The Neumann gap of a polyomino of 22 squares

· · · · · A · ·
· · · · · B · ·
· C D E F G H ·
· · · I J K L M
N O P Q R S T ·
· · · U · V · ·

With ∂ψ/∂n = 0 on the boundary of these 22 unit squares, the continuum −∇² has λ₁ = 0. Bound λ₂. How good are the upper bounds from its area and moments?

Bounds are rounded outwards (lower ones down, upper ones up). Widths and ratios come from the printed bounds.

Let m be the mean of ψ on a square. Over adjacent pairs, Σ(m − m′)² ≤ ∫|∇ψ|², and the variance within the squares is at most ∫|∇ψ|²/π². Adding the variances between and within them gives 1/λ₂ ≤ 1/a + 1/π², where a is the gap of the squares' graph Laplacian.

Dropping EI, GK, HL, QR, RS and ST leaves a tree. Join every pair of squares by its path. By Cauchy–Schwarz, 22/a is at most the largest total length of the paths through one link.

link | smaller side | sizes | each side's summed distances to it | total length
FJ | ABCDEFGH | 8, 14 | 14, 33 | 8×14 + 14×14 + 8×33 = 572
IJ | INOPQU | 6, 16 | 12, 37 | 6×16 + 16×12 + 6×37 = 510
JK | KLMSTV | 6, 16 | 8, 41 | 6×16 + 16×8 + 6×41 = 470
IQ | NOPQU | 5, 17 | 7, 53 | 5×17 + 17×7 + 5×53 = 469
FG | ABGH | 4, 18 | 4, 53 | 4×18 + 18×4 + 4×53 = 356
PQ | NOP | 3, 19 | 3, 71 | 3×19 + 19×3 + 3×71 = 327
EF | CDE | 3, 19 | 3, 55 | 3×19 + 19×3 + 3×55 = 279
KL | LMT | 3, 19 | 2, 60 | 3×19 + 19×2 + 3×60 = 275
OP | NO | 2, 20 | 1, 90 | 2×20 + 20×1 + 2×90 = 240
DE | CD | 2, 20 | 1, 74 | 2×20 + 20×1 + 2×74 = 208
BG | AB | 2, 20 | 1, 72 | 2×20 + 20×1 + 2×72 = 204
KS | SV | 2, 20 | 1, 62 | 2×20 + 20×1 + 2×62 = 184
NO | N | 1, 21 | 0, 110 | 21 + 110 = 131
CD | C | 1, 21 | 0, 94 | 21 + 94 = 115
AB | A | 1, 21 | 0, 92 | 21 + 92 = 113
SV | V | 1, 21 | 0, 82 | 21 + 82 = 103
LM | M | 1, 21 | 0, 80 | 21 + 80 = 101
LT | T | 1, 21 | 0, 80 | 21 + 80 = 101
QU | U | 1, 21 | 0, 76 | 21 + 76 = 97
GH | H | 1, 21 | 0, 74 | 21 + 74 = 95
JR | R | 1, 21 | 0, 54 | 21 + 54 = 75

So a ≥ 1/26 and λ₂ ≥ 0.0383. The full Laplacian has the diagonal (1, 2, 1, 2, 3, 3, 4, 2, 3, 4, 4, 4, 1, 1, 2, 2, 4, 3, 4, 2, 1, 1). With 0.145 taken off it, the pivots are 0.855, 0.685, 0.855, 0.685, 1.40, 2.14, 1.93, 1.34, 1.82, 2.08, 1.98, 1.74, 0.280, 0.855, 0.685, 0.396, −0.817, 9.69, 4.25, 1.22, 0.220, 0.014. Only Q's is negative, so a > 0.145 and λ₂ ≥ 0.142. From above, try a bilinear ψ with these corner values:

 ·  ·  ·  ·  · −8 −8  ·  ·
 ·  ·  ·  ·  · −7 −7  ·  ·
 · −1 −1 −1 −2 −5 −6 −6  ·
 · −1 −1  0 −1 −3 −5 −6 −6
20 18 13  5  1 −2 −4 −5 −6
20 18 13  7  3 −2 −4 −5  ·
 ·  ·  ·  5  6 −3 −3  ·  ·

Summed from A to V, ∫|∇ψ|² = (6 + 16 + 0 + 4 + 12 + 52 + 28 + 4 + 120 + 52 + 30 + 12 + 4 + 24 + 150 + 304 + 120 + 106 + 24 + 6 + 40 + 10)/6 = 562/3, ∫ψ² = (2028 + 1414 + 36 + 22 + 42 + 298 + 826 + 1192 + 114 + 82 + 456 + 906 + 1192 + 13008 + 8724 + 3400 + 636 + 52 + 336 + 732 + 1006 + 328)/36 = 18415/18 and ∫ψ = −5/4. Without its mean, ψ gives λ₂ ≤ 0.184. On triangles of diameter h, Crouzeix–Raviart elements with Liu's correction, and conforming linear ones, give these lower and upper bounds:

h | edges | lower | upper | width/upper | time
1 | 149 | 0.151 | 0.183 | 17% | 9 ms
1/2 | 562 | 0.160 | 0.174 | 8.0% | 20 ms
1/4 | 2180 | 0.1645 | 0.1694 | 2.9% | 40 ms
1/8 | 8584 | 0.1659 | 0.1679 | 1.2% | 0.3 s (also bounding λ₃ to λ₆)

From the picture's lower left corner, the centroid is (48/11, 5/2), the variances of x and y are 1228/363 and 215/132, and their covariance is 9/22. So 4x + y, less its mean, gives λ₂ ≤ 0.288, which is 1.7 times the table's 0.1679. The disc of equal area (Szegő–Weinberger) gives 1.8412²π/22 ≤ 0.485, or 2.9 times.